Effective mass along ∇y from the ground state's density, in a body-centred orthorhombic lattice with space group Ibam

In the infinite continuum, H = −∇² + (∇²√ρ)/√ρ has ground state √ρ, where

ρ = 1 + 0.9 C₁ − 0.6 C₂
C₁ = cos x cos y
C₂ = sin 2x sin y cos z

The coordinates are the phases of the reciprocal basis vectors, in which ∇² = ∂x² + 0.75∂y² + 1.25∂z². For small k along ∇y the lowest band is φ|k|². Bound φ = m/m*, which is also a mean-field condensate's superfluid fraction at this density.

Bounds are rounded outwards (lower ones down, upper ones up). Percentages come from the printed numbers.

For periodic u, the state √ρ exp(iκ(y + u)) has energy κ²J, where J = ⟨ρ|∇(y + u)|²⟩ is a mean over the cell. The best u is exact to order κ², so φ = min J/0.75. Subdividing the cell proves 0.06 ≤ ρ ≤ 1.94, so φ ≥ 0.06. By Cauchy–Schwarz, any conserved current also gives a lower bound. A uniform one gives φ ≥ 1/⟨1/ρ⟩ ≥ 0.60, and straight streamlines (Leggett) the mean of each line's harmonic mean, φ ≥ 0.67. At fixed y, ρ averages to 1, so no u(y) improves on φ ≤ 1.

Any u has a residual r = ∇·ρ∇(y + u), and correcting it would lower J by exactly ⟨r (−∇·ρ∇)⁻¹ r⟩. Replacing ρ there by its extremes puts the minimum between J − R/0.06 and J − R/1.94, where R = ⟨r (−∇²)⁻¹ r⟩. These eleven waves are needed, with −∇²f = tf:

wave | t | mean square
f₁ = cos x sin y | 1.75 | 1/4
f₂ = sin 2x cos y cos z | 6 | 1/8
f₃ = sin x cos z | 2.25 | 1/4
f₄ = sin 2y | 3 | 1/2
f₅ = sin x cos 2y cos z | 5.25 | 1/8
f₆ = cos 2x sin 2y | 7 | 1/4
f₇ = sin 2y cos 2z | 8 | 1/4
f₈ = sin 3x cos z | 10.25 | 1/4
f₉ = sin 3x cos 2y cos z | 13.25 | 1/8
f₁₀ = cos 4x sin 2y | 19 | 1/4
f₁₁ = cos 4x sin 2y cos 2z | 24 | 1/8

∇y·∇C₁ = −0.75 f₁ and ∇y·∇C₂ = 0.75 f₂. So u = 0 has r = −0.675 f₁ − 0.45 f₂ and R = 0.675²×(1/4)/1.75 + 0.45²×(1/8)/6 ≈ 0.06931, giving −0.55 ≤ φ ≤ 0.96, which gains nothing from below. Next vary u in f₁ and f₂.

−∇·(C₁∇f₁) = (3/8) f₄ + (7/8) f₆
−∇·(C₂∇f₁) = −(1/4) f₃ − (1/8) f₅ + (3/4) f₈ − (9/8) f₉
−∇·(C₁∇f₂) = (13/16) f₃ + (19/16) f₅ + (29/16) f₈ + (35/16) f₉
−∇·(C₂∇f₂) = (3/16) f₄ + (1/2) f₇ − (19/16) f₁₀ − (3/2) f₁₁

With coefficients c₁ and c₂, J = 0.75 + 0.3375 c₁ + 0.1125 c₂ + 0.4375 c₁² + 0.75 c₂². Near its minimum, u = −0.39 f₁ − 0.07 f₂ has J ≈ 0.681 and
r = 0.0075 f₁ − 0.03 f₂ + 0.1096875 f₃ + 0.12375 f₄ + 0.1040625 f₅ + 0.307125 f₆ − 0.021 f₇ − 0.0613125 f₈ + 0.4010625 f₉ + 0.049875 f₁₀ + 0.063 f₁₁.
Then R ≈ 0.00922 (its largest parts being 37% from f₆, 28% from f₄ and 16% from f₉), so 0.70 ≤ φ ≤ 0.91. The best u has the symmetry of ∇y·∇ρ, and all such waves up to a cutoff give:

symmetrized waves in u | J/0.75 ≤ | φ ≥ | φ ≤ | width/(1 − φ) | time
5 with t ≤ 6 | 0.91 | 0.76 | 0.90 | 125% | 0.9 ms
11 with t ≤ 10.25 | 0.895 | 0.832 | 0.893 | 54% | 0.9 ms
25 with t ≤ 18 | 0.891 | 0.868 | 0.890 | 20% | 0.9 ms
56 with t ≤ 32 | 0.8886 | 0.8829 | 0.8884 | 4.9% | 1 ms
124 with t ≤ 54 | 0.8880 | 0.8860 | 0.8879 | 1.7% | 2 ms
273 with t ≤ 95.75 | 0.88772 | 0.88731 | 0.88771 | 0.36% | 7 ms
554 with t ≤ 155.75 | 0.887664 | 0.887587 | 0.887661 | 0.066% | 17 ms

So 1.126556 ≤ m*/m ≤ 1.126651. Second order in ρ − 1 gives 1 − 0.06931/0.75, which is provably too high, by about 18% of 1 − φ. Along ∇x, φ lies in [0.820, 0.822], so that direction is heavier. Along ∇z, φ lies in [0.989, 0.990], so that direction is lighter.

Changing the modulation gives:

ρ | second order | certified φ
1 + 0.45 C₁ − 0.3 C₂ | 0.977 | [0.976, 0.977]
1 − 0.6 C₂ | 0.994 | [0.994, 0.995]
1 + 0.9 C₁ | 0.913 | [0.901, 0.902]